Inner projections for two particles on a 3-sphere, with Rydberg-dressed repulsion

Two spin-½ fermions on the surface of a 3-sphere in ℝ⁴ have H = −½(∇₁² + ∇₂²) + V, with V = 20/(1 + r⁶) along the chord r, for unit radius. E is the lowest level of symmetry ¹S, whose states are functions of r alone.

Bounds are rounded outwards (lower ones down, upper ones up). Gaps come from the printed numbers.

Write the state as f(r) times the free state with orbital momenta 0 and 0. On f, H = K + V, and means ⟨…⟩ have the weight r²(4 − r²)^(1/2) on [0, 2]. Here Krᵏ = ¼k(k + 4) rᵏ − k(k + 1) rᵏ⁻², so Kr² = −6 + 3r² and Kr³ = −12r + (21/4)r³. Its levels are 0, 3, 8, … ⟨Krᵏ⟩ = 0 and ⟨r⟩ = μ = (64/15)/π ≈ 1.358122 give ⟨r²⟩ = 2, ⟨r³⟩ = (16/7)μ, ⟨r⁴⟩ = 5, ⟨r⁵⟩ = (128/21)μ, ⟨r⁶⟩ = 14, ⟨r⁷⟩ = (4096/231)μ, ⟨r⁸⟩ = 42, ⟨r⁹⟩ = (163840/3003)μ, ⟨r¹⁰⟩ = 132, ⟨r¹¹⟩ = (524288/3003)μ and ⟨r¹²⟩ = 429.

Schwarz's inequality gives V ≥ |g⟩⟨g|/⟨g²/V⟩ for any g. Choosing g = (K − ε)f makes this weaker repulsion solvable: it lifts as many of K's levels above ε as the quadratic form G = ⟨fg⟩ + ⟨g²/V⟩ has negative directions. Try f = 1, with Kf = 0 and 1/V = (1 + r⁶)/20:
⟨(1 + r⁶)f²⟩ = ⟨1 + r⁶⟩ = 1 + 14 = 15.
So G = (3/4)ε² − ε, negative from 0 to 1.333. Hence E ≥ 1.333.

At ε = 1.98, one level must be lifted:
f = 1 − 2.8r² − 0.5r³
g = 14.82 + 6r − 2.856r² − 1.635r³
⟨fg⟩ ≈ −59.818228
⟨g²/V⟩ ≈ 59.817696.
G ≈ −0.000532 < 0, so E ≥ 1.98. Bazley's projection on 1, 2, 4, 8 and 16 of K's eigenfunctions gives 1.333, 1.970, 2.0043, 2.013555 and 2.013602112.

Building f from the first n of 1, r², r³, …, with Rayleigh–Ritz in the same, encloses E. Gaps are relative to V's shift of this level, about 2.01.
n | lower | upper | gap | time
2 | 1.970 | 2.060 | 4.5% | 10 ms
3 | 1.980 | 2.023 | 2.1% | 10 ms
4 | 2.0106 | 2.0144 | 0.19% | 20 ms
6 | 2.01321 | 2.01364 | 0.021% | 30 ms
8 | 2.013541 | 2.013605 | 0.0032% | 40 ms
12 | 2.0136005 | 2.0136022 | 8.5×10⁻⁵% | 70 ms
16 | 2.013602077 | 2.013602117 | 2.0×10⁻⁶% | 0.13 s
So, with Bazley's lower bound, 2.013602112 ≤ E ≤ 2.013602117.